22 + 4 unequal charges on the sphere S⁵ with the inverse-cube repulsion 1/r³

26 classical particles lie on the unit sphere in ℝ⁶: 22 of kind A with charge q = 1 and 4 of kind B with charge q = 10. A pair at chord distance r has the energy qq′ times 1/r³. Enclose the lowest total energy E₀.

Bounds are rounded outwards (lower ones down, upper ones up). Unless stated otherwise, gaps come from the printed bounds, and shares of the gap are rounded so that they add up.

With t = x·y = 1 − r²/2, two unit charges have f(t) = 1/(2 − 2t)^(3/2). The zonal polynomials of S⁵ are P₁ = t, P₂ = (6t² − 1)/5, P₃ = (8t³ − 3t)/5, P₄ = (80t⁴ − 48t² + 3)/35, … By the addition theorem, Σ_ij z_i z_j P_k(t_ij) ≥ 0 for any weights z.

First take z = q. Then any h = Σ c_k P_k ≤ f with c₁, c₂, … ≥ 0 gives E₀ ≥ [3844c₀ − 422h(1)]/2, as Σq = 62 and Σq² = 422. That is the Delsarte–Yudin problem for M = 1922/211 ≈ 9.109 equal particles. If their low multipoles vanished, a particle's partners would have Σ t^j = M⟨t^j⟩ − 1, with the uniform average ⟨t^j⟩, that is −1, 0.5182, −1, … The best h of degree m touches f at the nodes t of their Gauss or Radau rule, with weights w, and proves 211 Σ w f. The table uses the unrounded t and w.
m | t (w) | f(t) | lower bound
1 | −0.123 (8.11) | 0.2970 | 508.1
2 | −1 (0.48), −0.068 (7.63) | 0.1250, 0.3204 | 528.3

A single h touches f at the same t for all pairs, whatever their charges. Instead give pairs of the kinds a and b their own h_ab = c_ab + Σ G_k[a, b] P_k ≤ f. If the matrices G_k are positive semidefinite, each multipole term T_k = ½ Σ_ij q_i q_j G_k[a_i, a_j] P_k(t_ij) is nonnegative, and E is a constant plus Σ_pairs qq′(f − h_ab) + Σ T_k. A certificate of degree 3, checked in interval arithmetic, is
h_AA = 0.49159 + 0.9163 P₁ + 0.9357 P₂ + 0.6542 P₃
h_AB = 0.42659 + 0.591 P₁ + 0.3668 P₂ + 0.0774 P₃
h_BB = 0.36485 + 0.3812 P₁ + 0.1438 P₂ + 0.0092 P₃
The G_k pass an exact positivity test, with determinants 1.3×10⁻⁵, 1.1×10⁻⁵, 2.8×10⁻⁵. The constant is qq′c_ab for each pair, less ½q² Σ_k G_k[a, a] for each particle:
E₀ ≥ 231 × 0.49159 + 880 × 0.42659 + 600 × 0.36485 − 11 × 2.5062 − 200 × 0.5342 = 573.45829.

Semidefinite programs give the best certificates. The middle columns are the dual optimum's nearest shell with at least 0.05 partners, as t (partners), and are uncertified.
degree | A around A | A around B | B around B | lower bound | seconds
1 | 0.062 (21) | −0.082 (22) | −0.248 (3) | 518.5 | 0.07
2 | 0.248 (16.03) | 0.005 (21.88) | −0.319 (2.94) | 553.6 | 0.1
3 | 0.407 (11.47) | 0.028 (20.68) | −0.296 (3) | 573.57 | 0.2
4 | 0.435 (9.53) | 0.056 (20.47) | −0.28 (2.78) | 579.25 | 0.2
7 | 0.428 (9.49) | 0.065 (20.11) | −0.281 (2.78) | 579.68 | 0.3
14 | 0.428 (9.49) | 0.065 (20.11) | −0.281 (2.78) | 579.68 | 0.7

The best of 800 numerical descents has its nearest pairs in these ranges (up to four in a row).
pairs | t (partners) | energy of all such pairs
A around A | 0.58 to 0.4 (7.09), 0.32 to 0.25 (2.45), 0.17 (0.27), 0.03 (0.27) | 116.683
A around B | 0.14 to 0.07 (15), −0.07 to −0.12 (3.25), −0.21 (0.75), −0.7 (3) | 321.580
B around B | −0.29 (3) | 145.268
So 579.68 ≤ E₀ ≤ 583.54. Relative to the correlation energy (the 578.3 saved over random positions), the gap is 9.6% with a single h of degree 2, and with matrices 11% at degree 1, 5.2% at 2, 1.7% at 3, 0.74% at 4, 0.67% at 7 and 0.67% at 14.

From unrounded values, the last gap comes from f − h on AB pairs (26%), f − h on AA pairs (23%), T₅ (21%), T₄ (17%) and other terms, each no larger (13% in all). In the degree-14 certificate, the top eigenvectors of G₁, G₂, …, times the charges, weight a B 6.12, 3.47, 0.86, −1.27, −1.23 times as much as an A, against the charge ratio 10.